A sum of squares for two coupled anharmonic coordinates

(a) A particle in two dimensions has H = −∇² + V with V = x⁴/4 + x²y²/2 − x²y/4 + 2y² (ħ²/2m = 1). E₀ is its lowest energy. Enclose E₀ between a sum of squares and a Gaussian.
(b) As in (a), with V = x⁴/4 + 4x²y² − x²y/4 + 2y².
(c) As in (a), with V = x⁴/4 + 9x²y² − x²y/4 + 2y².

Bounds are rounded outwards (lower ones down, upper ones up). Gaps and percentages come from the rounded numbers as printed.

(a) For any real vector field W, H = ΣAᵢ†Aᵢ + U with Aᵢ = ∂ᵢ + Wᵢ and U = V + div W − |W|². So E₀ ≥ min U.

W = (3x/4, 3y/4) has div W = 3/2 and |W|² = 9x²/16 + 9y²/16, so
  U = x⁴/4 + x²y²/2 − x²y/4 − 9x²/16 + 23y²/16 + 3/2
    = (1/4)(x² − y/2 − 9/8)² + x²y²/2 + (11/8)(y − 9/88)² + 6585/5632
and E₀ ≥ 6585/5632 > 1.169.

W = (3x/5, 7y/5) has div W = 2 and |W|² = 9x²/25 + 49y²/25, so
  U = x⁴/4 + x²y²/2 − x²y/4 − 9x²/25 + y²/25 + 2
    = (1/4)(x² − y/10 − 4/5)² + (1/2)(xy − x/5)² + x²/50 + (3/80)(y − 8/15)² + 686/375
and E₀ ≥ 686/375 > 1.829.

W = (3x/5, 7y/5 − x²/20) has div W = 2 and |W|² = x⁴/400 − 7x²y/50 + 9x²/25 + 49y²/25, so
  U = 99x⁴/400 + x²y²/2 − 11x²y/100 − 9x²/25 + y²/25 + 2
    = (99/400)(x² − 16y/297 − 20/27)² + (1/2)(xy − x/12)² + 23x²/7200 + (35/891)(y − 44/175)² + 1629/875
and E₀ ≥ 1629/875 > 1.861.

Upper bound. Let ψ² be Gaussian with variances (α, β) and mean (0, y₀), so that its kinetic energy is 1/(4α) + 1/(4β). Here ⟨V⟩ = 3α²/4 + y₀²α/2 + αβ/2 − y₀α/4 + 2y₀² + 2β. With α = 1/2, β = 1/3 and y₀ = 0, E₀ ≤ (1/2 + 3/4) + (3/16 + 1/12 + 2/3) = 35/16 < 2.188.

So 1.861 ≤ E₀ ≤ 2.188, a gap of 15% of the zero-point energy. Numerically (uncertified) E₀ ≈ 2.1714. On the same scale the lower bounds 1.169, 1.829 and 1.861 miss it by 46%, 16% and 14%, and the upper by 0.76%.

(b) W = (2x/3, 2y/3) has div W = 4/3 and |W|² = 4x²/9 + 4y²/9, so
  U = x⁴/4 + 4x²y² − x²y/4 − 4x²/9 + 14y²/9 + 4/3
    = (1/4)(x² − 41/36)² + 4(xy − x/32)² + 31x²/256 + 14y²/9 + 5231/5184
and E₀ ≥ 5231/5184 > 1.00.

W = (7x/10, 7y/5) has div W = 21/10 and |W|² = 49x²/100 + 49y²/25, so
  U = x⁴/4 + 4x²y² − x²y/4 − 49x²/100 + y²/25 + 21/10
    = (1/4)(x² − 1)² + 4(xy − x/32)² + 39x²/6400 + y²/25 + 37/20
and E₀ ≥ 37/20 = 1.85.

Upper bound. Here ⟨V⟩ = 3α²/4 + 4y₀²α + 4αβ − y₀α/4 + 2y₀² + 2β. With α = 1/3, β = 1/4 and y₀ = 1/100, E₀ ≤ (3/4 + 1) + (1/12 + 2501/7500 − 1/1200 + 2501/5000) = 15997/6000 < 2.67.

So 1.85 ≤ E₀ ≤ 2.67, a gap of 32% of the zero-point energy. Numerically (uncertified) E₀ ≈ 2.598. On the same scale the lower bounds 1.00 and 1.85 miss it by 62% and 29%, and the upper by 2.8%.

(c) W = (2x/3, 2y/3) has div W = 4/3 and |W|² = 4x²/9 + 4y²/9, so
  U = x⁴/4 + 9x²y² − x²y/4 − 4x²/9 + 14y²/9 + 4/3
    = (1/4)(x² − 11/9)² + 9(xy − x/72)² + 95x²/576 + 14y²/9 + 311/324
and E₀ ≥ 311/324 > 0.95.

W = (2x/3, 4y/3) has div W = 2 and |W|² = 4x²/9 + 16y²/9, so
  U = x⁴/4 + 9x²y² − x²y/4 − 4x²/9 + 2y²/9 + 2
    = (1/4)(x² − y/2 − 8/9)² + 9x²y² + (23/144)(y − 16/23)² + 3214/1863
and E₀ ≥ 3214/1863 > 1.72.

Upper bound. Here ⟨V⟩ = 3α²/4 + 9y₀²α + 9αβ − y₀α/4 + 2y₀² + 2β. With α = 1/4, β = 1/4 and y₀ = 0, E₀ ≤ (1 + 1) + (3/64 + 9/16 + 1/2) = 199/64 < 3.11.

So 1.72 ≤ E₀ ≤ 3.11, a gap of 47% of the zero-point energy. Numerically (uncertified) E₀ ≈ 2.982. On the same scale the lower bounds 0.95 and 1.72 miss it by 68% and 42%, and the upper by 4.3%.